Sharing out the kinetic energy in LiH₃⁵⁺ as an evenly spaced chain

Nuclei 1–4, of charges 3, 1, 1, 1, are fixed on the z axis at 0, 0.6, 1.2 and 1.8. An electron in ℝ³, at distances r₁, …, r₄ from them, has H = −½Δ − 3/r₁ − 1/r₂ − 1/r₃ − 1/r₄ in atomic units. How well do fragments of fewer than 4 nuclei bound its ground energy E from below?

Bounds are rounded outwards (lower ones down, upper ones up). Gaps, and the percentages of them closed, come from the printed bounds.

The point group is C∞v, and no two sites are equivalent. The distances are
site | to 1 | to 2 | to 3 | to 4
1 | 0 | 0.6 | 1.2 | 1.8
2 | 0.6 | 0 | 0.6 | 1.2
3 | 1.2 | 0.6 | 0 | 0.6
4 | 1.8 | 1.2 | 0.6 | 0

If H is an average of Hamiltonians with charges on fewer sites, E is at least the average of their ground energies, since H's ground state is a trial state for each of these fragments. Single atoms do best with charge 6 each and the weights 1/2, 1/6, 1/6 and 1/6, which gives E ≥ −18. For more sites, a search with linear programs picks weights, and charges in steps of 0.5. Pairs are certified in spheroidal coordinates, larger fragments by Birman–Schwinger.

With nearest-neighbour pairs:
−½Δ − 4/r₁ − 1/r₂ (sites 0.6 apart) ≥ −9.673, weight 1/4
−½Δ − 4/r₁ − 1.5/r₂ ≥ −10.559, weight 1/2
−½Δ − 4/r₃ − 4/r₄ (sites 0.6 apart) ≥ −16.212, weight 1/4
The charges add up: (1/4)(4) + (1/2)(4) = 3 on {1}; (1/4)(1) + (1/2)(1.5) = 1 on {2}; (1/4)(4) = 1 on {3}; (1/4)(4) = 1 on {4}. So E ≥ −(1/4)(9.673) − (1/2)(10.559) − (1/4)(16.212) ≥ −11.751.

With all pairs:
−½Δ − 2.5/r₁ − 2.5/r₂ (sites 0.6 apart) ≥ −7.807, weight 2/5
−½Δ − 3.5/r₁ − 3.5/r₃ (sites 1.2 apart) ≥ −9.543, weight 2/7
−½Δ − 3/r₁ − 3/r₄ (sites 1.8 apart) ≥ −6.334, weight 1/5
−½Δ − 3.5/r₁ − 3.5/r₄ ≥ −8.187, weight 4/35
The charges add up: (2/5)(2.5) + (2/7)(3.5) + (1/5)(3) + (4/35)(3.5) = 3 on {1}; (2/5)(2.5) = 1 on {2}; (2/7)(3.5) = 1 on {3}; (1/5)(3) + (4/35)(3.5) = 1 on {4}. So E ≥ −(2/5)(7.807) − (2/7)(9.543) − (1/5)(6.334) − (4/35)(8.187) ≥ −8.052.

With triples:
−½Δ − 3/r₁ − 1/r₂ − 1.5/r₃ (sites 0.6, 1.2, 0.6 apart) ≥ −7.551, weight 2/3
−½Δ − 3/r₁ − 1/r₂ − 3/r₄ (sites 0.6, 1.8, 1.2 apart) ≥ −7.961, weight 1/3
The charges add up: (2/3)(3) + (1/3)(3) = 3 on {1}; (2/3)(1) + (1/3)(1) = 1 on {2}; (2/3)(1.5) = 1 on {3}; (1/3)(3) = 1 on {4}. So E ≥ −(2/3)(7.551) − (1/3)(7.961) ≥ −7.688.

All 4 nuclei together, with 20 Sturmian shells each, give −7.676 ≤ E ≤ −7.664 in 1.3 s. Gaps are measured from −7.664.
fragments | site sets tried | lower | gap/(−E) | previous gap closed | added time
atoms | 4 | −18 | 135% | – | –
nearest-neighbour pairs | 3 | −11.751 | 53% | 60% | 0.4 s
all pairs | 6 | −8.052 | 5.1% | 91% | 0.3 s
triples | 4 | −7.688 | 0.31% | 94% | 2.4 s
About 26% of the last gap is slack in the fragments' own floors, judging by uncertified energies.

By weight, the chosen pairs are 1.15 apart, against 1.00 over all 6 pairs. Searching again without one pair takes −8.052 to −10.261 for {1,3}, −9.787 for {1,4} and −9.407 for {1,2}. The pair bound lets each fragment choose its own state, with these uncertified moments:
state | ⟨−½Δ⟩ | ⟨1/r⟩ at 1 | ⟨1/r⟩ at 2 | ⟨1/r⟩ at 3 | ⟨1/r⟩ at 4
{1,2}, charges 2.5, 2.5 | 4.61 | 2.48 | 2.48 | – | –
{1,3}, charges 3.5, 3.5 | 5.35 | 2.13 | – | 2.13 | –
{1,4}, charges 3, 3 | 4.03 | 1.73 | – | – | 1.73
{1,4}, charges 3.5, 3.5 | 5.69 | 1.98 | – | – | 1.98
all 4 | 4.6 | 2.93 | 1.88 | 0.992 | 0.622

The nuclei repel by at least 13.33, so the −11.751 from nearest-neighbour pairs, unlike the atoms' bound, puts this geometry above −4.5, the energy of Li²⁺ and 3 distant bare nuclei.